Bounds from concavity in the Kondo lattice model on the cross-linked ladder at n = 1

Spin-½ electrons move on an infinite one-dimensional lattice with sites A and B in each cell. Each site i also has a localized spin ½, labelled i′. Each cell's bonds, with the far end's cell offset in brackets, are of three types:
  α (legs): A–A(1), B–B(1), with t = 1
  β (rungs): A–B, with t = 0.7
  γ (diagonals): A–B(1), B–A(1), with t = 0.5
Each site has five bonds.

  H = −Σ_bonds t T_ij + Σ_sites J_K S_i·S_i′,

with T_ij = Σ_σ (c†_iσ c_jσ + h.c.), n_i = n_i↑ + n_i↓ and S_i the spin at i. Here J_K = −4. There is n = 1 electron per site, and e is the ground-state energy per site. What do energy bounds at other values of J_K prove about w = ⟨∂H/∂J_K⟩ per site, in any ground state at J_K = −4?

Bounds on e and w are rounded outwards (lower ones down, upper ones up). Gaps come from the printed numbers.

Here w = ⟨S_i·S_i′⟩, averaged over equivalent terms. The ground state at J_K = −4 is a trial state at any other J_K, so e(J_K) ≤ e(−4) + (J_K + 4)w. A lower bound at a larger J_K therefore limits w from below, and one at a smaller J_K from above.

Lower bounds come from Anderson's argument. In a symmetry-averaged state equivalent terms have equal means, so one cell of H − μ Σ n_i has the same mean as any cluster operator h with the same total coefficient for each type of term. That mean is at least the lowest level of h over all particle numbers. All sites are equivalent. The coefficients are optimized on the sites A0 B0 A1, and then on A0 B0 A1 B1 A2, there with T_ij and S_i·S_j allowed on further pairs, in 17 s a point. Sites are named by position, so B1 is site B of cell 1. Upper bounds are from matrix-product states of bond dimension up to 56. The gap between the two is given relative to the energy that the upper bound gains over uncorrelated sites, filled at random so as to minimize just the on-site terms.

At J_K = −4, with sites numbered from 1 as listed, the coefficients on three sites, at μ = 1.72, round to
  h = −2 T_13 − 0.7 T_12 − T_23 − 0.13 S_1·S_1′ − 7.87 S_3·S_3′ − 1.4 n_1 − 0.35 n_2 − 1.69 n_3.
With 0, 1, 2, … electrons the lowest levels are about 0.00, −5.14, −8.611, −8.614, −8.616, −8.607, −6.88. The proved minimum gives e ≥ [−8.6163 + 1.72 × 2]/2 ≥ −2.589. A separate certificate, not shown, has less rounded coefficients, and its own minimum over all particle numbers gives −2.588.

At J_K = −8, the coefficients on three sites, at μ = 1.6, round to
  h = −2 T_13 − 0.7 T_12 − T_23 − 2.94 S_1·S_1′ − 0.01 S_2·S_2′ − 13.05 S_3·S_3′ − 1.37 n_1 − 0.27 n_2 − 1.56 n_3.
The levels are about 0.00, −6.13, −9.631, −9.633, −9.633, −9.34, −6.40. The proved minimum gives e ≥ [−9.6329 + 1.6 × 2]/2 ≥ −3.217.

The table's other lower bounds, including all those on 5 sites, come from separate certificates that are not shown. Unless stated otherwise, what follows uses the better lower bound in each row.
J_K | lower bound, 3 sites | lower bound, 5 sites | upper bound | uncorrelated sites | gap
−16 | −4.789 | −4.434 | – | – | –
−12 | −3.964 | −3.546 | – | – | –
−8 | −3.217 | −2.720 | −2.549 | −2.000 | 31%
−6 | −2.883 | −2.346 | – | – | –
−4 | −2.588 | −2.010 | −1.795 | −1.000 | 27%
−3 | −2.460 | −1.860 | – | – | –
−2 | −2.351 | −1.728 | −1.500 | −0.500 | 23%
−1 | −2.271 | −1.623 | – | – | –
0 | −2.237 | −1.568 | – | – | –

The chords from J_K = −4 are:
  to −16: w ≤ (−1.795 + 4.434)/12 ≤ 0.220
  to −12: w ≤ (−1.795 + 3.546)/8 ≤ 0.219
  to −8: w ≤ (−1.795 + 2.720)/4 ≤ 0.232
  to −6: w ≤ (−1.795 + 2.346)/2 ≤ 0.276
  to −3: w ≥ (−1.860 + 1.795) ≥ −0.065
  to −2: w ≥ (−1.728 + 1.795)/2 ≥ 0.033
  to −1: w ≥ (−1.623 + 1.795)/3 ≥ 0.057
  to 0: w ≥ (−1.568 + 1.795)/4 ≥ 0.056
So 0.057 ≤ w ≤ 0.219, from J_K = −1 and −12. The trial state has 0.166 (uncertified). With three sites the range is −0.111 to 0.250. The short chord to −3 is not the best, and over so small a step the gap 0.215 amounts to 0.22 in w.

At J_K = −8 the best chords go to −3 and −16: w ≥ (−1.860 + 2.549)/5 ≥ 0.137 and w ≤ (−2.549 + 4.434)/8 ≤ 0.236, against 0.206 in the trial state.
At J_K = −2 the best chords go to 0 and −8: w ≥ (−1.568 + 1.500)/2 ≥ −0.034 and w ≤ (−1.500 + 2.720)/6 ≤ 0.204, against 0.125 in the trial state.
These two ranges overlap, so they do not prove that w changes at all. Concavity also fills in the table: e(−3.5) is at least the average of −2.010 and −1.860, so at least −1.935, and at most −1.795 + 0.5 × (0.219) ≤ −1.685.